Choosing moments to bound the energy of a seven-site cluster with 11 bonds in the Hubbard model

The seven sites have one orbital each, and the 11 bonds are 1–2–…–7, 1–3, 1–4, 1–7, 2–4 and 2–7. The Hamiltonian is H = −t Σ hᵢⱼ + U Σ nᵢ↑nᵢ↓, where hᵢⱼ = Σσ (c†ᵢσ cⱼσ + h.c.) hops along a bond. Here t = −1 and U = 6, so energies are in units of |t|.

E₀ is the lowest energy of this finite lattice model with seven electrons. Which of 11 families of constraints raise a lower bound on it most?

Bounds are rounded outwards (lower ones down, upper ones up), and in the table of candidates, shares between 1.5% and 2% are rounded down. Unless stated otherwise, gaps and percentages come from the printed numbers.

The one-electron levels are −1.881, −1.704, −1, −0.811, 0.733, 1.217 and 3.447, so seven free electrons leave an open shell, with one in the orbital at −0.811, at a total of −9.98. With the interaction, the best determinant found gives E₀ ≤ −2.660, and a Lanczos vector of spin 1/2 over 1225 determinants gives E₀ ≤ −3.389. Their difference, 0.729, serves as the correlation energy.

A ground state chosen with total Sᶻ = ½ makes the matrix ⟨A†B⟩ positive semidefinite for A, B in any list of operators, and has ⟨A†(Σnᵢ − 7)⟩ = ⟨A†(Sᶻ − ½)⟩ = 0, so the least ⟨H⟩ under these conditions is a lower bound. The first list has 1, cᵢσ, nᵢ, nᵢ↑nᵢ↓, cᵢ↑cᵢ↓, the spins Sᵢ and their adjoints. Averaging over the symmetry (1↔2) leaves 223 unknown moments, and the bound is −9.616. No state has the optimal moments found. They make site 5 empty, single and double with probabilities p₀ = 0.000, p₁ = 1.000 and p₂ = 0.000, for which Cauchy–Schwarz limits √(⟨h₄₅⟩² + ⟨h₅₆⟩²) to √(8p₁)(√p₀ + √p₂) = 0.00, yet they have √(1.329² + 1.368²) = 1.91.

At site 3 the equations of motion are
  [c₃↑, H] = c₁↑ + c₂↑ + c₄↑ + 6n₃↓c₃↑,
  [n₃↓c₃↑, H] = 6n₃↓c₃↑ + (n₃↓c₁↑ − S⁻₃c₁↓ + c†₁↓c₃↑c₃↓) + (n₃↓c₂↑ − S⁻₃c₂↓ + c†₂↓c₃↑c₃↓) + (n₃↓c₄↑ − S⁻₃c₄↓ + c†₄↓c₃↑c₃↓).
They suggest some of these 11 candidates, each taken together with adjoints, spin-rotated images and i ↔ j:
- Hubbard operators: nᵢ↓cᵢ↑ on the 7 sites
- bond hops: c†ᵢσ cⱼσ′ on the 11 bonds
- bond pairs: cᵢσ cⱼσ′ on the 11 bonds
- spin-dressed electrons: Sᶻᵢcⱼ↑ + S⁻ᵢcⱼ↓ on the 11 bonds
- charge-dressed electrons: nᵢcⱼ↑ on the 11 bonds
- electron triples: cᵢ↑cᵢ↓cⱼ↑ on the 11 bonds
- spin-dressed Hubbard operators: Sᶻᵢ(nⱼ↓ − ½)cⱼ↑ + S⁻ᵢ(nⱼ↑ − ½)cⱼ↓ on the 11 bonds
- distant spin dressings: Sᶻᵢcₖ↑ + S⁻ᵢcₖ↓ on the 9 pairs i, k two bonds apart
- distant hops: c†ᵢσ cₖσ′ on the 9 pairs i, k two bonds apart
- two-site density matrices: ρ ⪰ 0 on the 11 bonds
- three-site density matrices: ρ ⪰ 0 on the 16 connected triples

Each round tries every candidate left. The table gives the share of the remaining gap that it closes, and the best is kept. A row ends when its family is kept. We stop after five rounds. Figures for sets whose bounds aren't printed use unrounded values.

candidate | round 1 | round 2 | round 3 | round 4 | round 5
Hubbard operators | 79% | 16% | 3% | 18%
bond hops | 81%
bond pairs | 62% | 21% | 13% | 10% | 10%
spin-dressed electrons | <0.1% | 22% | 7% | 11% | 33%
charge-dressed electrons | 62% | 1.9% | 1% | 0% | 1.9%
electron triples | 0% | 14% | 4% | 2% | 3%
spin-dressed Hubbard operators | 0.2% | 0% | 0% | 0% | 15%
distant spin dressings | 0% | 1% | 0% | <0.1% | 6%
distant hops | 12% | 38%
two-site density matrices | 46% | 4% | 4% | 0% | 0%
three-site density matrices | 75% | 34% | 24%

round | added | moments | largest block | seconds for the kept set | E₀ ≥ | gap/correlation energy
1 | bond hops | 781 | 47 | 1.0 | −4.574 | 163%
2 | distant hops | 1297 | 75 | 3.5 | −4.124 | 101%
3 | three-site density matrices | 2641 | 75 | 11 | −3.951 | 77%
4 | Hubbard operators | 2647 | 75 | 11 | −3.851 | 63%
5 | spin-dressed electrons | 2823 | 75 | 17 | −3.700 | 43%

The spin-dressed electrons work together with the bond hops: they raise the bound by under 0.001 in round 1, but by 0.255 in round 2. Once the bond hops are in, the gain from Hubbard operators falls from 4.933 to 0.189. Leaving one family out of the final set multiplies its gap by 1.06 (bond hops), 1.05 (distant hops), 1.13 (three-site density matrices), 1.61 (Hubbard operators) and 1.49 (spin-dressed electrons).

Here are some uncertified moments of the optima found, beside the symmetry-averaged trial state's. Some spin correlations are left out.

moment | round 1 | round 2 | round 5 | trial state
⟨n₁⟩ | 1.003 | 1.007 | 0.996 | 0.970
⟨n₃⟩ | 1.002 | 1.010 | 1.021 | 1.068
⟨n₄⟩ | 1.017 | 1.008 | 1.005 | 1.008
⟨n₅⟩ | 0.982 | 0.984 | 0.986 | 0.985
⟨n₆⟩ | 0.989 | 0.994 | 0.998 | 1.003
⟨n₁↑n₁↓⟩ | 0.058 | 0.065 | 0.065 | 0.043
⟨n₃↑n₃↓⟩ | 0.057 | 0.061 | 0.075 | 0.116
⟨n₄↑n₄↓⟩ | 0.083 | 0.077 | 0.081 | 0.083
⟨n₅↑n₅↓⟩ | 0.055 | 0.057 | 0.061 | 0.060
⟨n₆↑n₆↓⟩ | 0.056 | 0.059 | 0.064 | 0.064
⟨h₁₂⟩ | −0.282 | −0.389 | −0.334 | −0.060
⟨h₁₃⟩ | −0.524 | −0.507 | −0.508 | −0.604
⟨h₁₄⟩ | −0.554 | −0.435 | −0.357 | −0.234
⟨h₁₇⟩ | −0.781 | −0.682 | −0.655 | −0.674
⟨h₃₄⟩ | −0.528 | −0.625 | −0.670 | −0.781
⟨S₁·S₂⟩ | – | – | 0.001 | 0.195
⟨S₁·S₃⟩ | – | – | −0.175 | −0.231
⟨S₁·S₄⟩ | – | – | −0.051 | 0.039
⟨S₁·S₇⟩ | – | – | −0.229 | −0.283

The mean occupations per one-electron orbital, each rounded on its own, are:

level | round 1 | round 2 | round 5 | trial state
−1.881 | 1.893 | 1.710 | 1.680 | 1.667
−1.704 | 1.704 | 1.676 | 1.655 | 1.627
−1.000 | 1.143 | 1.201 | 1.163 | 1.000
−0.811 | 1.339 | 1.360 | 1.373 | 1.502
0.733 | 0.408 | 0.469 | 0.486 | 0.466
1.217 | 0.283 | 0.367 | 0.419 | 0.481
3.447 | 0.230 | 0.216 | 0.223 | 0.256

With the multipliers checked in interval arithmetic, the families kept give −3.700 ≤ E₀ ≤ −3.389. For other values of U, here is the bracket with the first list and Hubbard operators, and the share of it that one more family closes. Families that would need 1800 moments or more in the original model are left out.

U | −8 | −2 | 1 | 2 | 4 | 8 | 16
E₀ ≤ | −28.989 | −13.912 | −8.310 | −6.845 | −4.685 | −2.623 | −1.368
E₀ ≥ | −30.270 | −14.213 | −8.406 | −7.254 | −5.721 | −3.934 | −2.314
bond hops | 14% | 35% | 32% | 29% | 26% | 22% | 22%
bond pairs | 0% | 0% | 0% | 1% | 3% | 4% | 5%
spin-dressed electrons | 14% | 38% | 73% | 70% | 68% | 72% | 79%
charge-dressed electrons | 33% | 50% | 43% | 27% | 18% | 14% | 10%
electron triples | 0% | 0% | 0% | 0% | 0% | 0% | <0.1%
spin-dressed Hubbard operators | 6% | 10% | 19% | 19% | 21% | 32% | 64%
distant spin dressings | 4% | 8% | 25% | 11% | 7% | 6% | 4%
distant hops | 0% | 0% | 0% | 0% | 0% | 0% | 0%
two-site density matrices | 21% | 15% | 6% | 6% | 12% | 17% | 20%